The order of the levels of a cored Dehnen halo

In the continuum in three dimensions, H = −½∇² + V(r) (ħ = 1, unit mass), with V(r) = −3(1 + 2r)/(1 + r)². A level's label starts with its number of radial nodes plus one. In what order do the lowest levels come, and how short a proof does each step have?

Bounds are rounded outwards (lower ones down, upper ones up), and each staircase's heights away from the curve that it bounds, sometimes with an extra margin. Gaps between levels come from the printed numbers.

At a fixed energy ε, w = √r times the radial function obeys w″ = Qw in the variable ln r, with Q = (ℓ + ½)² + 2r²(V − ε). By Sturm's theorem its zeros count the sector's levels below ε, and raising Q can only remove zeros. So a staircase above Q can prove that one level is below ε, and a staircase below Q that the next is above. The table lists consecutive levels from a validated integration, with the running number of states, not counting spin. It then gives the gap to the next level, between the middles of their intervals and relative to the lower one's binding energy, a separating ε, and the fewest steps found for the two staircases, with at most 60 each and round radii.

level | E between | states | gap | ε | steps
1s | −1.567 and −1.566 | 1 | 31% | −1.3 | 6 + 3
1p | −1.085 and −1.084 | 4 | 16% | −1 | 10 + 12
2s | −0.9061 and −0.9060 | 5 | 14% | −0.82 | 15 + 8
1d | −0.7789 and −0.7788 | 10 | 11% | −0.75 | 17 + 12
2p | −0.6908 and −0.6907 | 13 | 13% | −0.64 | 16 + 26
3s | −0.5980 and −0.5979 | 14 | 3.5% | – | none found
1f | −0.5772 and −0.5771 | 21 | 8.0% | −0.56 | 18 + 16
2d | −0.5311 and −0.5310 | 26 | 9.5% | −0.51 | 26 + 24
3p | −0.4805 and −0.4804 | 29 | – | – | –

Two of these pairs of staircases are written out below. On a step of height ±k², let a be k times its length in ln r. Then y = w′/w becomes k(y + k tanh a)/(k + y tanh a) for +k², and k(y − k tan a)/(k + y tan a) for −k². A finite first step starts w at y = k, and the last step adds a zero if it's entered with y < −k. A wall is an infinitely high step, which starts w at zero or ends the count. Each row gives the radius where a step ends, its height (proved in interval arithmetic), a, the new y and the zeros so far. The proof itself uses unrounded a and y.

For 1p < −1, Q = 2.25 + 2r² − 6r²/(1 + r)² − 12r³/(1 + r)², and a staircase above Q must give at least one zero:
r | height | a | y | zeros
0.73 | 2.26 | – | 1.503 | 0
1.05 | 0.69 | 0.3019 | 1.141 | 0
1.35 | −0.42 | 0.1629 | 0.8026 | 0
1.65 | −1.43 | 0.2400 | 0.4381 | 0
2 | −2.3 | 0.2917 | −0.01600 | 0
3.2 | −3.04 | 0.8195 | −1.901 | 0
3.9 | −0.77 | 0.1736 | −3.315 | 0
4.9 | 5.58 | 0.5392 | −6.961 | 0
7.3 | 36.43 | 2.406 | 7.593 | 1
∞ | wall | – | – | 1

For 2s > −1, Q = 0.25 + 2r² − 6r²/(1 + r)² − 12r³/(1 + r)², and a staircase below Q must give at most one zero:
r | height | a | y | zeros
0.16 | 0.15 | – | 0.3873 | 0
0.32 | −0.13 | 0.2499 | 0.2317 | 0
0.47 | −0.5 | 0.2718 | 0.03174 | 0
0.62 | −0.95 | 0.2700 | −0.2359 | 0
0.79 | −1.52 | 0.2987 | −0.6541 | 0
1 | −2.26 | 0.3544 | −1.442 | 0
1.3 | −3.28 | 0.4752 | −4.023 | 0
3.6 | −5.64 | 2.419 | −0.7735 | 1
4.3 | −3.97 | 0.3540 | −1.763 | 1
5 | −0.69 | 0.1253 | −2.549 | 1
6.2 | 4.41 | 0.4517 | −3.413 | 1
∞ | 17.51 | – | k ≈ 4.184 | 1

For 2s < −0.82, Q = 0.25 + 1.64r² − 6r²/(1 + r)² − 12r³/(1 + r)², and a staircase above Q must give at least two zeros:
r | height | a | y | zeros
0.29 | 0.26 | – | 0.5099 | 0
0.46 | −0.09 | 0.1384 | 0.3785 | 0
0.6 | −0.54 | 0.1953 | 0.2116 | 0
0.75 | −1.01 | 0.2243 | −0.01681 | 0
0.9 | −1.58 | 0.2292 | −0.3110 | 0
1.1 | −2.19 | 0.2970 | −0.8164 | 0
1.35 | −3.03 | 0.3565 | −1.774 | 0
2.6 | −4.08 | 1.324 | 3.939 | 1
4 | −8.06 | 1.223 | −0.8064 | 1
4.5 | −6.7 | 0.3049 | −1.797 | 1
5 | −4.58 | 0.2255 | −2.834 | 1
5.6 | −1.01 | 0.1139 | −4.353 | 1
6.6 | 7.44 | 0.4482 | −9.743 | 1
9.2 | 44.37 | 2.212 | 7.568 | 2
∞ | wall | – | – | 2

For 1d > −0.82, Q = 6.25 + 1.64r² − 6r²/(1 + r)² − 12r³/(1 + r)², and a staircase below Q must give no zeros:
r | height | a | y | zeros
1.25 | 2.33 | – | 1.526 | 0
1.7 | 0.52 | 0.2217 | 1.152 | 0
2.1 | −0.84 | 0.1937 | 0.7799 | 0
2.5 | −1.87 | 0.2384 | 0.3930 | 0
4.6 | −2.75 | 1.011 | −1.636 | 0
5.6 | −0.35 | 0.1164 | −2.519 | 0
7.1 | 4.98 | 0.5296 | −3.174 | 0
∞ | 18.85 | – | k ≈ 4.342 | 0